Closed walks for free fermions on a strip of six triangles

Each site has one fermion mode, and the number of particles is free. Enclose the lowest eigenvalue E₀ of
  (a) H = (−c₁†c₂ − c₁†c₃ − c₂†c₃ − c₂†c₄ − c₃†c₄ − c₃†c₅ − c₄†c₅ − c₄†c₆ − c₅†c₆ − c₅†c₇ − c₆†c₇ − c₆†c₈ − c₇†c₈ + h.c.) + c₁†c₁ + c₃†c₃ + 2c₄†c₄ + 2c₅†c₅ + c₆†c₆ + c₈†c₈
  (b) H = (−3c₁†c₂ − 3c₁†c₃ − 2c₂†c₃ − c₂†c₄ − 3c₃†c₄ − c₃†c₅ − 3c₄†c₅ − c₄†c₆ − 3c₅†c₆ − c₅†c₇ − 2c₆†c₇ − 3c₆†c₈ − 3c₇†c₈ + h.c.)
  (c) H = (−c₁†c₂ − c₁†c₃ − 3c₂†c₃ − c₂†c₄ − 2c₃†c₄ − c₃†c₅ − 2c₄†c₅ − c₄†c₆ − 2c₅†c₆ − c₅†c₇ − 3c₆†c₇ − c₆†c₈ − c₇†c₈ + h.c.) − c₁†c₁ + c₂†c₂ + c₃†c₃ + c₄†c₄ + c₅†c₅ + c₆†c₆ + c₇†c₇ − c₈†c₈

Bounds, including intermediate ones, are rounded outwards (lower ones down, upper ones up). Percentages come from the rounded numbers as printed.

(a) Let T be the one-particle matrix. Filling its negative levels gives E₀ = (tr T − S)/2, with S = tr |T|. S is bounded through the traces of powers of T, which are sums over closed walks. Here tr T = 8. Applied to each site's unit vector, T, T² and T³ give
  site 1 (and 8, in another order): (1, −1, −1, 0, 0, 0, 0, 0), (3, 0, −1, 2, 1, 0, 0, 0), (4, −4, −7, 4, 1, −3, −1, 0)
  site 2 (and 7): (−1, 0, −1, −1, 0, 0, 0, 0), (0, 3, 1, −1, 2, 1, 0, 0), (−4, 0, −3, −9, 3, 0, −3, −1)
  site 3 (and 6): (−1, −1, 1, −1, −1, 0, 0, 0), (−1, 1, 5, −1, −2, 2, 1, 0), (−7, −3, 8, −8, −11, 4, 0, −3)
  site 4 (and 5): (0, −1, −1, 2, −1, −1, 0, 0), (2, −1, −1, 8, −2, −2, 2, 1), (4, −9, −8, 22, −11, −11, 3, 1)
Their squared norms add up to tr T² = 2·3 + 2·3 + 2·5 + 2·8 = 38, tr T⁴ = 2·15 + 2·16 + 2·37 + 2·83 = 302 and tr T⁶ = 2·108 + 2·125 + 2·332 + 2·897 = 2924. By Hölder's inequality, √((tr T²)³/tr T⁴) ≤ S ≤ √(n tr T²) for n sites. That is √(38³/302) ≤ S ≤ √(8·38), or 13.4794 ≤ S ≤ 17.4356.

By the rows' sums of absolute values, every level has a size x between 0 and 6. Sum over the levels a polynomial that is nonnegative there, and whose only odd power is x:
  (x − 2)²(6 − x)(x + 10) = −x⁴ + 72x² − 256x + 240, so S ≤ (−302 + 72·38 + 240·8)/256 = 2177/128 ≤ 17.0079
  (x² − 5x + 5)²(x² + 10x + 30) = x⁶ − 35x⁴ + 575x² − 1250x + 750, so S ≤ (2924 − 35·302 + 575·38 + 750·8)/1250 = 16.1632
  x(x − 3)²(6 − x)(2x² + 24x + 81) = −2x⁶ + 117x⁴ − 2349x² + 4374x, so S ≥ (2·2924 − 117·302 + 2349·38)/4374 ≥ 13.6662
Finally, E₀ = (8 − S)/2.

Hence −4.0816 ≤ E₀ ≤ −2.8331, a gap of 18% of the upper bound's depth below the spectrum's mean (at 4). Numerically (uncertified) E₀ ≈ −3.9371, so the upper bound has 88% of the slack.

(b) Here tr T = 0. Applied to each site's unit vector, T, T² and T³ give
  site 1 (and 8): (0, −3, −3, 0, 0, 0, 0, 0), (18, 6, 6, 12, 3, 0, 0, 0), (−36, −78, −105, −33, −42, −21, −3, 0)
  site 2 (and 7): (−3, 0, −2, −1, 0, 0, 0, 0), (6, 14, 12, 6, 5, 1, 0, 0), (−78, −48, −69, −66, −33, −21, −7, −3)
  site 3 (and 6): (−3, −2, 0, −3, −1, 0, 0, 0), (6, 12, 23, 5, 9, 6, 1, 0), (−105, −69, −66, −114, −57, −34, −21, −21)
  site 4 (and 5): (0, −1, −3, 0, −3, −1, 0, 0), (12, 6, 5, 20, 6, 9, 5, 3), (−33, −66, −114, −48, −97, −57, −33, −42)
So tr T² = 2·18 + 2·14 + 2·23 + 2·20 = 150, tr T⁴ = 2·549 + 2·438 + 2·852 + 2·756 = 5190 and tr T⁶ = 2·21708 + 2·19093 + 2·38425 + 2·36256 = 230964. By Hölder's inequality, √(150³/5190) ≤ S ≤ √(8·150), or 25.5007 ≤ S ≤ 34.6411.

Now x ≤ 9:
  (x − 4)²(9 − x)(x + 17) = −x⁴ + 201x² − 1352x + 2448, so S ≤ (−5190 + 201·150 + 2448·8)/1352 = 5568/169 ≤ 32.9468
  (x² − 10x + 21)²(x² + 20x + 121) = x⁶ − 137x⁴ + 9223x² − 42000x + 53361, so S ≤ (230964 − 137·5190 + 9223·150 + 53361·8)/42000 ≤ 31.6732
Finally, E₀ = −S/2.

Hence −15.8366 ≤ E₀ ≤ −12.7503, a gap of 24% of the upper bound's depth below the spectrum's mean (at 0). Numerically E₀ ≈ −15.5277, so the upper bound has 90% of the slack.

(c) Here tr T = 4. Applied to each site's unit vector, T, T² and T³ give
  site 1 (and 8): (−1, −1, −1, 0, 0, 0, 0, 0), (3, 3, 3, 3, 1, 0, 0, 0), (−9, −12, −16, −8, −8, −5, −1, 0)
  site 2 (and 7): (−1, 1, −3, −1, 0, 0, 0, 0), (3, 12, −3, 4, 5, 1, 0, 0), (−12, 14, −55, −13, −2, −13, −8, −1)
  site 3 (and 6): (−1, −3, 1, −2, −1, 0, 0, 0), (3, −3, 16, 1, 2, 4, 1, 0), (−16, −55, 18, −36, −25, −4, −13, −5)
  site 4 (and 5): (0, −1, −2, 1, −2, −1, 0, 0), (3, 4, 1, 11, 0, 2, 5, 1), (−8, −13, −36, 3, −32, −25, −2, −8)
So tr T² = 2·3 + 2·12 + 2·16 + 2·11 = 84, tr T⁴ = 2·37 + 2·204 + 2·296 + 2·177 = 1428 and tr T⁶ = 2·635 + 2·3772 + 2·5736 + 2·3255 = 26796. By Hölder's inequality, √(84³/1428) ≤ S ≤ √(8·84), or 20.3729 ≤ S ≤ 25.9230.

Now x ≤ 8:
  (x − 3)²(8 − x)(x + 14) = −x⁴ + 139x² − 726x + 1008, so S ≤ (−1428 + 139·84 + 1008·8)/726 = 3052/121 ≤ 25.2232
  (x² − 6x + 7)²(x² + 12x + 43) = x⁶ − 51x⁴ + 1191x² − 3024x + 2107, so S ≤ (26796 − 51·1428 + 1191·84 + 2107·8)/3024 = 2531/108 ≤ 23.4352
  x(x − 4)²(8 − x)(x² + 16x + 72) = −x⁶ + 104x⁴ − 3712x² + 9216x, so S ≥ (26796 − 104·1428 + 3712·84)/9216 ≥ 20.6263
Finally, E₀ = (4 − S)/2.

Hence −9.7176 ≤ E₀ ≤ −8.3131, a gap of 14% of the upper bound's depth below the spectrum's mean (at 2). Numerically E₀ ≈ −9.2658, so the upper bound has 68% of the slack.